Two bosons in a box, in one dimension

Two bosons (ħ = m = 1) move in the continuum between hard walls at x = ±4. They have the softened dipolar repulsion w(r) = 0.5/(r² + 0.5625)^(3/2). E is the lowest level, and E′ the second level.

Bounds, including those on one-particle levels and Onsager's cost, are rounded outwards (lower ones down, upper ones up). Gaps come from the printed numbers.

The lowest one-particle levels are:
orbital | free wavenumber | energy | certified at least
1 | (1/8)π | 0.077 | 0.077
2 | (1/4)π | 0.308 | 0.308
3 | (3/8)π | 0.694 | 0.693
4 | (1/2)π | 1.234 | 1.233
5 | (5/8)π | 1.928 | 1.927
Dropping w gives E ≥ 2 × 0.077 = 0.154.

Onsager: w is positive definite, so the two particles with countercharges 0.4 and 0.4 at −1.5 and 1.5 have energy ≥ 0, self-terms included. In place of their repulsion, v gains 0.4w(|x + 1.5|) + 0.4w(|x − 1.5|), at a cost of ½(2 + 0.4² + 0.4²)w(0) + 0.16w(3) ≤ 1.378. The new levels give E ≥ 2 × 0.296 − 1.378 = −0.786, worse than dropping w.

A preliminary trial state gives E ≤ 0.36. Bazley's inequality w ≥ P[P(w + c)⁻¹P]⁻¹P − c holds for any projection P and shift c > 0. If P keeps the orbital products with energy under the cutoff 0.36 + c, all others stay at or above 0.36, and a finite matrix gives the bound. For the orbitals (1,1) alone, ⟨w⟩ ≈ 0.306 would become 1/2.924 − 0.2 ≈ 0.142 at c = 0.2. The cutoff 0.56 keeps (1,1) and (1,2), where 1/(w + 0.2) ≈ [[2.924, 0], [0, 2.496]]. From unrounded entries and orbital energies, H becomes [[0.296, 0], [0, 0.586]], which gives 0.296. The best trial state's main configurations in the first eight orbitals have these uncertified weights.
orbitals | energy | in that matrix's lowest state | in the best trial state
(1,1) | 2 × 0.077 = 0.154 | 1.0000 | 0.8552
(2,2) | 2 × 0.308 = 0.616 | left out | 0.1002
(1,3) | 0.077 + 0.693 = 0.770 | left out | 0.0362
(3,3) | 2 × 0.693 = 1.386 | left out | 0.0047
(2,4) | 0.308 + 1.233 = 1.541 | left out | 0.0022
(4,4) | 2 × 1.233 = 2.466 | left out | 0.0007
(3,5) | 0.693 + 1.927 = 2.620 | left out | 0.0004
all others | – | under 0.0005 | 0.0004

Rayleigh–Ritz gives upper bounds, and gaps are relative to w's effect, 0.197.
c | cutoff | states | lower | upper | gap | time
0.2 | 0.56 | 2 | 0.29 | 0.47 | 91% | 20 ms
1 | 1.36 | 6 | 0.343 | 0.364 | 11% | 20 ms
3 | 3.36 | 16 | 0.3498 | 0.3522 | 1.2% | 20 ms
10 | 10.36 | 51 | 0.350649 | 0.350734 | 0.043% | 20 ms
30 | 30.36 | 151 | 0.3506770 | 0.3506787 | 0.00086% | 40 ms
So 0.3506770 ≤ E ≤ 0.3506787. The trial state has ⟨w⟩ ≈ 0.115 and largest natural occupations 1.777, 0.205, 0.016, 0.001.

The same method encloses the other states.
state | bound without w | main orbitals and weight | lower | upper | minus E
second level | 0.385 | (1,2), 89% | 0.6756759 | 0.6756793 | [0.3249972, 0.3250023]
third level | 0.616 | (2,2), 72% | 0.8460344 | 0.8460380 | [0.4953557, 0.4953610]

Other repulsions give:
w | E | E′ − E
0.05/(r² + 0.5625)^(3/2) | [0.18350, 0.18351] | [0.23994, 0.23996]
0.125/(r² + 0.5625)^(3/2) | [0.22271, 0.22272] | [0.25373, 0.25375]
0.25/(r² + 0.5625)^(3/2) | [0.27651, 0.27652] | [0.27803, 0.27805]
0.75/(r² + 0.5625)^(3/2) | [0.39724, 0.39725] | [0.36303, 0.36305]